28 free fermions in a floor plan of eleven rectangles

· · A · ·
· · B · ·
C D E F ·
G H I J K

The lettered columns are 3, 3, 1, 1 and 1 wide, and the rows, from the top, 3, 1, 1 and 2 high. Spinless fermions fill the lowest 28 levels λₙ of the continuum −∇² in their union, which has hard walls. Bound each level and the total energy. What would spin change?

Bounds are rounded outwards (lower ones down, upper ones up). Gaps and percentages come from the printed bounds.

With area 30, the Li–Yau bound on the sum is 2π×28²/30 ≥ 164.2. Cutting the region into rectangles, and freeing each side that isn't entirely wall, lowers every level. A rectangle's levels are π² times the sum of (half-waves/length)² along x and y:

piece | size | hard on | levels/π²
AB | 1×4 | left, right, top | 1 + (1/8)² = 65/64; 1 + (3/8)² = 73/64; too high: 1 + (5/8)² = 89/64
CDGH | 6×3 | left, bottom, top | (1/12)² + (1/3)² = 17/144; (1/4)² + (1/3)² = 25/144; (5/12)² + (1/3)² = 41/144; (1/12)² + (2/3)² = 65/144; (7/12)² + (1/3)² = 65/144; (1/4)² + (2/3)² = 73/144; (5/12)² + (2/3)² = 89/144; (3/4)² + (1/3)² = 97/144; (7/12)² + (2/3)² = 113/144; (11/12)² + (1/3)² = 137/144; (1/12)² + 1 = 145/144; (3/4)² + (2/3)² = 145/144; (1/4)² + 1 = 17/16; (5/12)² + 1 = 169/144; (11/12)² + (2/3)² = 185/144; (13/12)² + (1/3)² = 185/144; (7/12)² + 1 = 193/144; too high: (3/4)² + 1 = 25/16
EF | 2×1 | right | (1/4)² + 0 = 1/16; (3/4)² + 0 = 9/16; (1/4)² + 1 = 17/16; too high: (3/4)² + 1 = 25/16
IJK | 3×2 | right, bottom | (1/6)² + (1/4)² = 13/144; (1/2)² + (1/4)² = 5/16; (1/6)² + (3/4)² = 85/144; (5/6)² + (1/4)² = 109/144; (1/2)² + (3/4)² = 13/16; (5/6)² + (3/4)² = 181/144; too high: (7/6)² + (1/4)² = 205/144

Hard partitions raise every level:

piece | size | levels/π²
AB | 1×4 | 1 + (1/4)² = 17/16; 1 + (1/2)² = 5/4; 1 + (3/4)² = 25/16; too high: 1 + 1 = 2
CDEFGHIJ | 8×3 | (1/8)² + (1/3)² = 73/576; (1/4)² + (1/3)² = 25/144; (3/8)² + (1/3)² = 145/576; (1/2)² + (1/3)² = 13/36; (1/8)² + (2/3)² = 265/576; (5/8)² + (1/3)² = 289/576; (1/4)² + (2/3)² = 73/144; (3/8)² + (2/3)² = 337/576; (3/4)² + (1/3)² = 97/144; (1/2)² + (2/3)² = 25/36; (5/8)² + (2/3)² = 481/576; (7/8)² + (1/3)² = 505/576; (3/4)² + (2/3)² = 145/144; (1/8)² + 1 = 65/64; (1/4)² + 1 = 17/16; 1 + (1/3)² = 10/9; (3/8)² + 1 = 73/64; (7/8)² + (2/3)² = 697/576; (1/2)² + 1 = 5/4; (9/8)² + (1/3)² = 793/576; (5/8)² + 1 = 89/64; 1 + (2/3)² = 13/9; (3/4)² + 1 = 25/16; (5/4)² + (1/3)² = 241/144; too high: (9/8)² + (2/3)² = 985/576
K | 1×2 | 1 + (1/2)² = 5/4; too high: 1 + 1 = 2

Crouzeix–Raviart levels μₙ on triangles of diameter at most h give 1/λₙ ≤ 1/μₙ + (0.1893h)² (Liu). This proves λ₃₁ ≥ 16.7, which lets the Lehmann–Goerisch method turn 30 piecewise polynomial Ritz functions into lower bounds. Level by level, there are four lower bounds and two upper ones:

n | ≥ cut | ≥ enclosing 9×7 box | ≥ Liu | ≥ Lehmann | ≤ Ritz | ≤ partitioned
1 | 0.61 | 0.32 | 1.22 | 1.22489 | 1.22491 | 1.26
2 | 0.89 | 0.68 | 1.62 | 1.63107 | 1.63108 | 1.72
3 | 1.16 | 0.92 | 2.32 | 2.32973 | 2.32974 | 2.49
4 | 1.71 | 1.29 | 3.26 | 3.27427 | 3.27429 | 3.57
5 | 2.81 | 1.29 | 4.22 | 4.25100 | 4.25101 | 4.55
6 | 3.08 | 1.90 | 4.50 | 4.52806 | 4.52807 | 4.96
7 | 4.45 | 1.93 | 4.82 | 4.86042 | 4.86043 | 5.01
8 | 4.45 | 2.15 | 5.43 | 5.46543 | 5.46544 | 5.78
9 | 5.00 | 2.30 | 5.81 | 5.85625 | 5.85627 | 6.65
10 | 5.55 | 2.75 | 6.66 | 6.71218 | 6.71220 | 6.86
11 | 5.82 | 2.90 | 7.14 | 7.20112 | 7.20114 | 8.25
12 | 6.09 | 3.24 | 8.10 | 8.18497 | 8.18500 | 8.66
13 | 6.64 | 3.34 | 8.61 | 8.71540 | 8.71545 | 9.94
14 | 7.47 | 3.71 | 9.18 | 9.29982 | 9.29991 | 10.03
15 | 7.74 | 3.76 | 9.82 | 9.92725 | 9.92730 | 10.49
16 | 8.01 | 3.85 | 10.04 | 10.14479 | 10.14485 | 10.49
17 | 9.38 | 4.31 | 10.36 | 10.47300 | 10.47305 | 10.97
18 | 9.93 | 4.58 | 10.69 | 10.81127 | 10.81133 | 11.26
19 | 9.93 | 4.85 | 10.95 | 11.08291 | 11.08297 | 11.95
20 | 10.02 | 5.15 | 11.54 | 11.67573 | 11.67585 | 12.34
21 | 10.48 | 5.17 | 11.77 | 11.90743 | 11.90760 | 12.34
22 | 10.48 | 5.19 | 11.96 | 12.11201 | 12.11217 | 12.34
23 | 11.25 | 5.52 | 12.60 | 12.76679 | 12.76709 | 13.59
24 | 11.58 | 6.13 | 13.29 | 13.47726 | 13.47748 | 13.73
25 | 12.40 | 6.17 | 13.59 | 13.78091 | 13.78122 | 14.26
26 | 12.67 | 6.19 | 13.77 | 13.96220 | 13.96255 | 15.43
27 | 12.67 | 6.26 | 14.65 | 14.86020 | 14.86092 | 15.43
28 | 13.22 | 6.77 | 15.47 | 15.69094 | 15.69367 | 16.52

Below, bracketing sums the cut and partitioned columns, and the finer Liu row and the last row sum theirs. The other rows are separate runs. Rows with a polynomial degree use Lehmann–Goerisch and Ritz, on meshes that are plain or graded towards the re-entrant corners. Liu's totals are compared with the last upper bound.

method | size | total ≥ | total ≤ | gap/upper | time
bracketing | 4 and 3 pieces | 205 | 261 | 21% | –
Liu, h = 0.56 | 754 edges | 210.3 | – | 15% | 0.2 s
Liu, h = 0.14 | 12520 edges | 243.3 | – | 1.2% | 4.1 s
degree 2 | 227 functions | no bound, as Ritz value 30 is 17.97 | 258.2 | – | 20 ms
degree 3 | 538 functions | 237.4 | 247.1 | 3.9% | 70 ms
degree 3, graded | 844 functions | 240.0 | 246.9 | 2.8% | 80 ms
degree 5, graded | 3296 functions | 246.2073 | 246.2130 | 0.0023% | 0.5 s

With spin ½, the 28 particles can share orbitals.

up, down | lower | upper | share of the polarized energy
27, 1 | 231.74 | 231.75 | 94%
26, 2 | 218.51 | 218.52 | 89%
25, 3 | 206.87 | 206.89 | 84%
24, 4 | 196.37 | 196.38 | 80%
23, 5 | 187.14 | 187.15 | 76%
22, 6 | 178.90 | 178.91 | 73%
21, 7 | 171.65 | 171.66 | 70%
20, 8 | 165.21 | 165.22 | 67%
19, 9 | 159.39 | 159.40 | 65%
18, 10 | 155.02 | 155.03 | 63%
17, 11 | 151.41 | 151.42 | 61%
16, 12 | 149.12 | 149.13 | 61%
15, 13 | 147.69 | 147.70 | 60%
14, 14 | 147.06 | 147.07 | 60%